Two qubits with Heisenberg exchange, and one mode with anisotropic coupling

With Pauli matrices X, Y, Z and an untruncated oscillator a, in units of a's quantum,
H = 0.25Z₁ + 0.5Z₂ − 0.25(X₁X₂ + Y₁Y₂ + Z₁Z₂) + a†a + [(0.8X₁ − 0.4iY₁ + 0.4X₂ − 0.2iY₂)a† + h.c.].
Bound the ground energy E from below, by sums of squares and by constraints on the ground state's moments.

Bounds are rounded outwards (lower ones down, upper ones up). Gaps and percentages come from the printed numbers, unless stated otherwise.

H is real and commutes with Z₁Z₂(−1)^(a†a). A Ritz state with up to 12 quanta gives E ≤ −1.85534219, which is S ≈ 0.855 below the uncoupled level at −1.000. Dropping the square A†A with A = 0.8X₁ − 0.4iY₁ + 0.4X₂ − 0.2iY₂ + a leaves −1 − 0.39Z₁ + 0.34Z₂ − 0.89X₁X₂ − 0.41Y₁Y₂ − 0.25Z₁Z₂, so E ≥ −2.2410, a gap of 0.45 S.

Any other squares A†A may be dropped too, if what remains acts on the qubits alone. Letting A combine a, a† and qubit operators of the same symmetry gives −1.9740, closing 69% of that gap. Further terms in A, the best pair first, with the runners-up in brackets:
Z₁Z₂a and Z₁Z₂a†: −1.8858, 92% closed (in their place, the pair with Y₁Y₂a would reach about −1.8941 and that with Z₁a −1.9018).
Z₁a and Z₁a†: −1.8815, 93% closed (in their place, the pair with Z₂a would reach about −1.8815 and that with X₁X₂a −1.8837).
iY₁X₂a and iY₁X₂a†: −1.8756, 95% closed (in their place, the pair with X₁X₂a would reach about −1.8757 and that with Z₂a −1.8797).

Pruned and rounded, such a certificate is H = R + Σ Qᵢⱼvᵢ†vⱼ, with Q positive semidefinite and given by its lower triangle:
v = (X₁, iY₂, X₁Z₂, iY₁Z₂, Z₁X₂, iZ₁Y₂, a, a†, Z₁Z₂a, Z₁Z₂a†),
Q = [0.254; −0.126, 0.3; 0.158, −0.366, 0.48; 0.031, 0.071, −0.206, 0.527; −0.016, 0.07, −0.059, −0.09, 0.045; −0.066, −0.081, 0.026, 0.241, −0.092, 0.248; 0.179, −0.06, 0.066, 0.076, −0.013, −0.036, 0.137; −0.012, 0.059, −0.066, −0.005, 0.02, −0.036, −0.004, 0.015; −0.056, 0.101, −0.276, 0.633, −0.115, 0.342, 0.024, −0.009, 0.803; 0.025, −0.108, 0.124, 0, −0.034, 0.058, 0.009, −0.024, 0.004, 0.045].
Expanding reproduces H's terms with oscillators, for example:
X₁a: 0.179 − 0.012 + 0.633 = 0.8
iY₁a: 0.276 + 0.124 = 0.4
X₂a: 0.342 + 0.058 = 0.4
iY₂a: 0.06 + 0.059 + 0.115 − 0.034 = 0.2
a†a: 0.137 + 0.015 + 0.803 + 0.045 = 1
X₁Z₂a: 0.066 − 0.066 = 0
iY₁Z₂a: 0.056 + 0.025 − 0.076 − 0.005 = 0
Z₁X₂a: 0.101 − 0.108 − 0.013 + 0.02 = 0
iZ₁Y₂a: 0.036 − 0.036 = 0
a²: −0.004 + 0.004 = 0
What remains is R = −1.914, so E ≥ −1.914. This short version closes 85% of the first gap.

Allowing every A that is linear in the oscillator is the same as minimizing ⟨H⟩ over moments of degree 2 with all ⟨A†A⟩ ≥ 0, and gives −1.8756. An eigenstate also has ⟨[H, O]⟩ = 0, which that optimum violates. Of the most violated cases, these four gain most, with shares from unrounded bounds:
[H, X₁Z₂a] = −0.8Z₂ + 0.2X₁X₂ − 0.4iX₁Y₂ − 0.4Z₁Z₂ − 0.5i(Y₁a − Y₂a) − X₁Z₂a + 0.5iY₁Z₂a − 0.4(X₁X₂a² − X₁X₂a†a) − 0.8i(X₁Y₂a² + X₁Y₂a†a) + 0.8(Z₁Z₂a² − Z₁Z₂a†a) has the mean −0.21. Imposed alone, it closes 49% of what is left.
[H, X₁a] = −0.8 − 0.4Z₁ − 0.4X₁X₂ + 0.2iX₁Y₂ − X₁a + 0.5iY₁a − 0.5i(Y₁Z₂a − Z₁Y₂a) + 0.8(Z₁a² − Z₁a†a) has the mean 0.13. Imposed alone, it closes 40% of what is left.
[H, Z₁X₂a] = −0.4Z₁ + 0.4X₁X₂ − 0.8iY₁X₂ − 0.2Z₁Z₂ + 0.5i(Y₁a − Y₂a) − Z₁X₂a + iZ₁Y₂a − 0.8(X₁X₂a² − X₁X₂a†a) − 1.6i(Y₁X₂a² + Y₁X₂a†a) + 0.4(Z₁Z₂a² − Z₁Z₂a†a) has the mean 0.17. Imposed alone, it closes 32% of what is left.
[H, iY₂a] = −0.2 − 0.4Z₂ − 0.8iX₁Y₂ − 0.4Y₁Y₂ + X₂a − iY₂a + 0.5(X₁Z₂a − Z₁X₂a) − 0.8(Z₂a² + Z₂a†a) has the mean 0.17. Imposed alone, it closes 9.3% of what is left.
A ground state has ⟨O†[H, O]⟩ ≥ 0 as well, since O cannot lower its energy. One case limits the fourth moment:
O = a²: ⟨1.6X₁a†²a − 0.8iY₁a†²a + 0.8X₂a†²a − 0.4iY₂a†²a + 2a†²a²⟩ ≤ 0.

In the table O runs over the products whose commutator fits the degree, and ⟨Oᵢ†[H, Oⱼ]⟩ is a positive matrix.
constraints | moments | lower bound | gap/S | time
degree 2: squares | 27 | −1.8756 | 0.024 | 10 ms
and [H, O] | 27 | −1.8627 | 0.0086 | 20 ms
and O†[H, O] | 27 | −1.8566 | 0.0015 | 40 ms
degree 4: squares alone | 65 | −1.8756 | 0.024 | 60 ms
and O†[H, O] for O = a² | 65 | −1.8581 | 0.0032 | 30 ms
and [H, O] | 65 | −1.85564 | 3.5e-4 | 40 ms
and O†[H, O] | 65 | −1.85534223* | 4.7e-8 | 0.2 s
*Proved, but the solver was too inaccurate to tell whether these constraints give more.
Squares of degree 4 alone gain nothing, as their quartic terms cannot cancel. The solver's residuals are bounded with the ground state's ‖aᵏψ‖ ≤ 1.8ᵏ, which follows from taking those powers for O. Maximizing ⟨H⟩ under the last row's constraints gives E ≤ −1.855283 with no trial state.

With ⟨H⟩ held below the Ritz bound, the sixth row encloses these moments of the equal mixture of ground states:
moment | first row's optimum (uncertified) | proved
⟨Z₁⟩ | −0.097 | [−0.106, −0.103]
⟨Z₂⟩ | −0.474 | [−0.461, −0.455]
⟨X₁X₂⟩ | 0.864 | [0.871, 0.875]
⟨Y₁Y₂⟩ | 0.178 | [0.082, 0.089]
⟨Z₁Z₂⟩ | −0.108 | [−0.033, −0.026]
⟨X₁a⟩ | −1.103 | [−1.087, −1.081]
⟨iY₁a⟩ | −0.110 | [−0.101, −0.097]
⟨X₂a⟩ | −0.971 | [−0.991, −0.984]
⟨iY₂a⟩ | −0.038 | [0.002, 0.006]